A correlation in the attractive lattice gas on a three-dimensional net with coordination 6

The infinite net has sites A and B in each cell (x,y,z). The bonds are A–A(1,0,1), A–B, A–B(0,−1,0), A–B(0,0,−1), A–B(0,−1,−1), B–B(1,0,0) and their translates, where a bare letter means cell 0. Each site holds n = 0 or 1 particles. The Boltzmann weight has a factor 2^(nᵢnⱼ) for each bond and (1/5)^nᵢ for each site. Bound ⟨nᵢnⱼ⟩ on sites A and B(0,0,−1), averaged over the lattice's symmetries, in any periodic Gibbs state.

Bounds are rounded outwards (lower ones down, upper ones up), and the gaps between them come from the printed numbers.

Averaging over lattice symmetries keeps a state Gibbs. In a Gibbs state any finite set of free sites has Boltzmann probabilities given its boundary (the Dobrushin–Lanford–Ruelle equations), but the boundary's distribution is unknown. So any quantity's average lies between its least and greatest conditional mean, and terms that average to zero by symmetry may be added to it first. The tables give these conditional means, with one boundary state for each distinct row of means, and in each ⟨X⟩ is the wanted average.

Let site 0 = A be free, with the boundary 1 = A(1,0,1), 2 = A(−1,0,−1), 3 = B, 4 = B(0,−1,0), 5 = B(0,0,−1), 6 = B(0,−1,−1). Take X = (n₀n₃ + n₀n₄ + n₀n₅ + n₀n₆)/4, Y = n₀, V = (n₁ + n₂ + n₃ + n₄ + n₅ + n₆)/6 and W = (n₁ + n₂)/2. By symmetry ⟨Y⟩ = ⟨V⟩ and ⟨Y⟩ = ⟨W⟩.
boundary | odds 0:1 | X | Y | V | W | X + (19/4)(Y − V) − (1/7)(Y − W) | X + (12/5)(Y − V) − (3/7)(Y − W)
000000 | 5:1 | 0 | 1/6 | 0 | 0 | 0.768 | 0.329
000001 | 5:2 | 1/14 | 2/7 | 1/6 | 0 | 0.596 | 0.235
000011 | 5:4 | 2/9 | 4/9 | 1/3 | 0 | 0.687 | 0.298
000111 | 5:8 | 6/13 | 8/13 | 1/2 | 0 | 0.922 | 0.475
001111 | 5:16 | 16/21 | 16/21 | 2/3 | 0 | 1.105 | 0.664
010000 | 5:2 | 0 | 2/7 | 1/6 | 1/2 | 0.596 | 0.378
010001 | 5:4 | 1/9 | 4/9 | 1/3 | 1/2 | 0.647 | 0.402
010011 | 5:8 | 4/13 | 8/13 | 1/2 | 1/2 | 0.839 | 0.535
010111 | 5:16 | 4/7 | 16/21 | 2/3 | 1/2 | 0.986 | 0.688
011111 | 5:32 | 32/37 | 32/37 | 5/6 | 1/2 | 0.963 | 0.784
110000 | 5:4 | 0 | 4/9 | 1/3 | 1 | 0.607 | 0.505
110001 | 5:8 | 2/13 | 8/13 | 1/2 | 1 | 0.757 | 0.596
110011 | 5:16 | 8/21 | 16/21 | 2/3 | 1 | 0.867 | 0.712
110111 | 5:32 | 24/37 | 32/37 | 5/6 | 1 | 0.818 | 0.782
111111 | 5:64 | 64/69 | 64/69 | 1 | 1 | 1147/1932 | 379/483
X + (19/4)(Y − V) − (1/7)(Y − W) is least at 111111, so ⟨X⟩ ≥ 1147/1932. X + (12/5)(Y − V) − (3/7)(Y − W) is greatest at 111111, so ⟨X⟩ ≤ 379/483.

Using every such identity gives a linear program for the boundary states' probabilities. Each row below adds one set of free sites, which replaces any that it contains. Gaps are relative to |⟨nᵢnⱼ⟩|, which is 0.761 at the Monte Carlo estimate.
region added | unknowns | ⟨nᵢnⱼ⟩ ≥ | ⟨nᵢnⱼ⟩ ≤ | gap | time
each single site | 24 | 0.594 | 0.784 | 25% | 0.01 s
B(0,−1,−1), A | 528 | 0.696 | 0.770 | 9.7% | 0.1 s
A, A(1,0,1) | 816 | 0.718 | 0.769 | 6.7% | 0.4 s

In row 2, the range is [0.054, 0.856] from one region and its own symmetries alone, [0.552, 0.783] with identities between single sites and [0.680, 0.771] with those between pairs. The largest shifts, in total variation, that each neighbour alone can cause in a site's distribution sum to as much as 6×20/117 ≈ 1.03, so Dobrushin's criterion does not apply. With the weight 2^(nᵢnⱼ) changed to w^(nᵢnⱼ), row 2 gives [0.050, 0.055] at w = 5/4, [0.101, 0.136] at w = 3/2, [0.984, 0.986] at w = 3 and [0.999, 1.000] at w = 5.